Magnetization curves of an Ising model on the fcc lattice, with J₁, J₂, J₃, J₄ and J₅

The infinite fcc lattice consists of the integer points (x, y, z) with x + y + z even, with metric R² = x² + y² + z². Each site has a spin σ = ±1, and H = Σ J σᵢσⱼ, counting each pair once, with couplings labelled by symmetry class.

class | R² | example | pairs per site
1 | 2 | (0,0,0) to (1,1,0) | 6
2 | 4 | (0,0,0) to (2,0,0) | 3
3 | 6 | (0,0,0) to (2,1,1) | 12
4 | 8 | (0,0,0) to (2,2,0) | 6
5 | 10 | (0,0,0) to (3,1,0) | 12

Bound the least energy per site E₀ at each magnetization M from 0 to 1, for (J₁, J₂, J₃, J₄, J₅) = (8, −4, 4, −1, −2) and (12, 9, 7, −5, 3).

With spatial averages M = ⟨σ⟩ and C = ⟨σᵢσⱼ⟩, the energy per site is E = 6J₁C₁ + 3J₂C₂ + 12J₃C₃ + 6J₄C₄ + 12J₅C₅. An inequality that holds in every state of a small cluster can be averaged over all the cluster's symmetry images. That makes it a linear constraint on these moments in any configuration, periodic or not. Below, a, b, c, … are the values on a cluster's sites, in order, and brackets give the classes of their pairs. Coexisting domains of two structures attain the chord between their points (M, E). Kanamori's method proves a chord to be E₀ by writing E minus the chord as a sum of nonnegative terms.

For (8, −4, 4, −1, −2), E = 48C₁ − 12C₂ + 48C₃ − 6C₄ − 24C₅. A search of periodic cells suggests these structures, with moments (M, C₁, C₂, C₃, C₄, C₅):
I: σ = −1 only where y ≡ 0 mod 2 (2-site cell, L1₀ order); (0, −1/3, 1, −1/3, 1, −1/3); E = −42
II: σ = −1 only where z ≡ 0 mod 3 (3-site cell); (1/3, 1/9, 5/9, −1/3, 1/9, 5/9); E = −94/3
III: σ = −1 only at (0,0,0), with periods (2,0,0), (0,2,0), (0,0,2) (4-site cell, L1₂ order); (1/2, 0, 1, 0, 1, 0); E = −18
IV: σ = +1 everywhere; (1, 1, 1, 1, 1, 1); E = 54

On the triangle a (−2,0,0), b (0,2,0), c (1,0,1) [bc in class 3; ab in 4; ac in 5], ⟨(b+c−a)²⟩ = 3 + 2C₃ − 2C₄ − 2C₅ ≥ 1, as the sum is odd, so L₁ = 1 + C₃ − C₄ − C₅ ≥ 0.
On the equilateral triangle a (1,2,−1), b (0,0,0), c (2,1,1) [all pairs in class 3], (a+b+c)² ≥ 1 gives L₂ = 1 + 3C₃ ≥ 0.
On (−2,0,0), (0,0,0), (1,1,0) [bc in 1; ab in 2; ac in 5], (b+c−a)² ≥ 1 gives L₃ = 1 + C₁ − C₂ − C₅ ≥ 0.
On the tetrahedron a (0,−1,−1), b (2,0,0), c (1,1,0), d (1,0,1) [bc, bd, cd in 1; ab, ac, ad in 3], ⟨(a+b+c+d−1)²⟩ = 5 − 8M + 6C₁ + 6C₃ ≥ 1, so L₄ = 2 − 4M + 3C₁ + 3C₃ ≥ 0.
On a (0,−1,−1), b (−2,0,0), c (0,0,0), d (1,1,0), e (1,0,1) [ac, cd, ce, de in 1; bc in 2; ab, ad, ae in 3; bd, be in 5], ⟨(a−b+c+d+e)²⟩ = 5 + 8C₁ − 2C₂ + 2C₃ − 4C₅ ≥ 1, so L₅ = 2 + 4C₁ − C₂ + C₃ − 2C₅ ≥ 0.
On a (1,0,−1), b (0,0,0), c (2,0,0), d (1,1,0), e (1,3,0), f (1,0,1), add these lines, whose means follow the arrows:
  2e − (a + b + c + f) − 2d → −4M
  2(ad + bd + cd + df) + ab + ac + bf + cf → 12C₁
  af + bc − 4de → −2C₂
  −2(ae + be + ce + ef) → −8C₅
Over 2⁶ states the least sum is −6, so L₆ = 3 − 2M + 6C₁ − C₂ − 4C₅ ≥ 0.
Chord I–II is not proved: E − (32M − 478/11) = 6L₁ + (62/11)L₂ + (90/11)L₃ + (82/11)L₄ + (30/11)L₅ + (12/11)L₆ ≥ 0 falls 16/11 short, at moments (2/11, −1/11, 17/33, −1/3, 3/11, 13/33) for which no structure was found.
On (0,0,0), (2,1,1) [in class 3], L₇ = ⟨(1−a)(1−b)⟩ = 1 − 2M + C₃ ≥ 0.
On the tetrahedron a (−2,0,0), b (1,1,0), c (0,2,0), d (1,0,1) [bc, bd in 1; cd in 3; ac in 4; ab, ad in 5], ⟨(b+c+d−a−1)²⟩ = 5 − 4M + 4C₁ + 2C₃ − 2C₄ − 4C₅ ≥ 1, so L₈ = 2 − 2M + 2C₁ + C₃ − C₄ − 2C₅ ≥ 0.
Chord II–III is exact, as E − (80M − 58) = 12L₃ + 8L₄ + 18L₇ + 6L₈ ≥ 0.
On (0,0,0), (1,1,0) [in class 1], L₉ = ⟨(1−a)(1−b)⟩ = 1 − 2M + C₁ ≥ 0.
Chord III–IV is exact, as E − (144M − 90) = 12L₃ + 42L₇ + 6L₈ + 24L₉ ≥ 0.

So in a field, with energy E − hM, M = 1/2 for 80 < h < 144 and M = 1 for h > 144. This leaves out the structures next to an unproved chord. A linear program at fixed M also bounds E₀, starting from the range that the one-site moment leaves each term alone (Fréchet's inequalities). The table gives its bound at the M of I, II and III as larger clusters are admitted, and the worst gap there, relative to the 42 by which I beats a random arrangement with the same M, which has E = 0.

M | 0 | 1/3 | 1/2 | gap
each term alone (Fréchet) | −138 | −74 | −42 | 229%
plus L on ≤ 3 sites | −74 | −50 | −24 | 76%
plus L on ≤ 4 sites | −46 | −94/3 | −18 | 9.5%
plus L on ≤ 5 sites | −42 | −94/3 | −18 | 0
plus L on ≤ 6 sites | −42 | −94/3 | −18 | 0

For (12, 9, 7, −5, 3), E = 72C₁ + 27C₂ + 84C₃ − 30C₄ + 36C₅. The candidates are:
I: M = 0, E = −67
V: σ = −1 only at (0,0,0), (0,1,1), (0,1,3), with periods (2,2,0), (2,0,2), (0,2,2) (8-site cell); (1/4, −1/6, 1/2, −1/6, 1, −1/6); E = −97/2
III: M = 1/2, E = −3
VI: σ = −1 only at (0,0,0), with periods (2,2,0), (2,0,2), (0,2,2) (8-site cell); (3/4, 1/2, 1/2, 1/2, 1, 1/2); E = 159/2
IV: M = 1, E = 189

On (1,−1,0), (0,0,0), (3,1,0) [ab in 1; ac in 4; bc in 5], (b+c−a)² ≥ 1 gives L₁₀ = 1 − C₁ − C₄ + C₅ ≥ 0.
On (0,0,0), (2,2,0), (1,0,1) [ac in 1; bc in 3; ab in 4], (b+c−a)² ≥ 1 gives L₁₁ = 1 − C₁ + C₃ − C₄ ≥ 0.
On the tetrahedron a (1,−1,0), b (0,2,0), c (−1,0,1), d (2,1,1) [ac, ad, bc, bd in 3; ab, cd in 5], ⟨(a+b+c+d−1)²⟩ = 5 − 8M + 8C₃ + 4C₅ ≥ 1, so L₁₂ = 1 − 2M + 2C₃ + C₅ ≥ 0.
On a (0,1,−1), b (1,−1,0), c (0,0,0), d (2,0,0), e (1,1,0), f (−1,0,1), g (1,0,1), k (0,1,1), add:
  −(a + b + c + d + e + f + g + k) → −8M
  ac + ae + bc + bd + bg + ce + cf + cg + ck + de + dg + eg + ek + fk + gk → 15C₁
  ak + be + cd + fg → 4C₂
  ab + ad + af + ag + bf + bk + dk + ef → 8C₃
  df → C₅
Over 2⁸ states the least sum is −4, so L₁₃ = 4 − 8M + 15C₁ + 4C₂ + 8C₃ + C₅ ≥ 0.
Chord I–V is exact, as E − (74M − 67) = (3/4)L₁ + 20L₁₀ + (37/4)L₁₁ + 10L₁₂ + (27/4)L₁₃ ≥ 0.
On the sites of L₁₃, add:
  −3(a + b + c + d + e + f + g + k) → −24M
  ac + ae + bc + bd + bg + ce + cf + cg + ck + de + dg + eg + ek + fk + gk → 15C₁
  ak + be + cd + fg → 4C₂
  ab + ad + af + ag + bf + bk + dk + ef → 8C₃
  df → C₅
Over 2⁸ states the least sum is −8, so L₁₄ = 8 − 24M + 15C₁ + 4C₂ + 8C₃ + C₅ ≥ 0.
Chord V–III is exact, as E − (182M − 94) = (3/4)L₁ + 20L₁₀ + (37/4)L₁₁ + 10L₁₂ + (27/4)L₁₄ ≥ 0.
On (0,0,0), (3,1,0) [in class 5], L₁₅ = ⟨(1−a)(1−b)⟩ = 1 − 2M + C₅ ≥ 0.
On a (0,1,−1), b (0,0,0), c (2,2,0), d (1,0,1) [ab, bd in 1; ac, ad, cd in 3; bc in 4], ⟨(a−b+c+d−1)²⟩ = 5 − 4M − 4C₁ + 6C₃ − 2C₄ ≥ 1, so L₁₆ = 2 − 2M − 2C₁ + 3C₃ − C₄ ≥ 0.
On a (1,−1,0), b (0,0,0), c (2,0,0), d (1,1,0), e (0,−1,1), f (−1,0,1), g (1,0,1), k (0,1,1), add:
  −5(a + b + c + d + e + f + g + k) → −40M
  ab + ac + ae + ag + bd + be + bf + bg + bk + cd + cg + dg + dk + ef + eg + fk + gk → 17C₁
  ad + bc + ek + fg → 4C₂
  af + ak + ce + ck + de + df → 6C₃
  cf → C₅
Over 2⁸ states the least sum is −16, so L₁₇ = 16 − 40M + 17C₁ + 4C₂ + 6C₃ + C₅ ≥ 0.
Chord III–VI is exact, as E − (330M − 168) = (21/4)L₇ + (69/4)L₁₀ + 12L₁₅ + (51/4)L₁₆ + (27/4)L₁₇ ≥ 0.
On (0,0,0), (2,0,0) [in class 2], L₁₈ = ⟨(1−a)(1−b)⟩ = 1 − 2M + C₂ ≥ 0.
Chord VI–IV is exact, as E − (438M − 249) = 54L₇ + 30L₈ + 12L₉ + 96L₁₅ + 27L₁₈ ≥ 0.
So M = 0 for 0 < h < 74, M = 1/4 for 74 < h < 182, M = 1/2 for 182 < h < 330, M = 3/4 for 330 < h < 438 and M = 1 for h > 438. At M = 0 the linear program's bound, with Fréchet's inequalities always kept, drops from −67 to −345/4 without L₁₀ and −94 without L₁₃. No other single L matters there.

The searches whose results were kept took 0.7 s, with candidate clusters and inequalities already listed.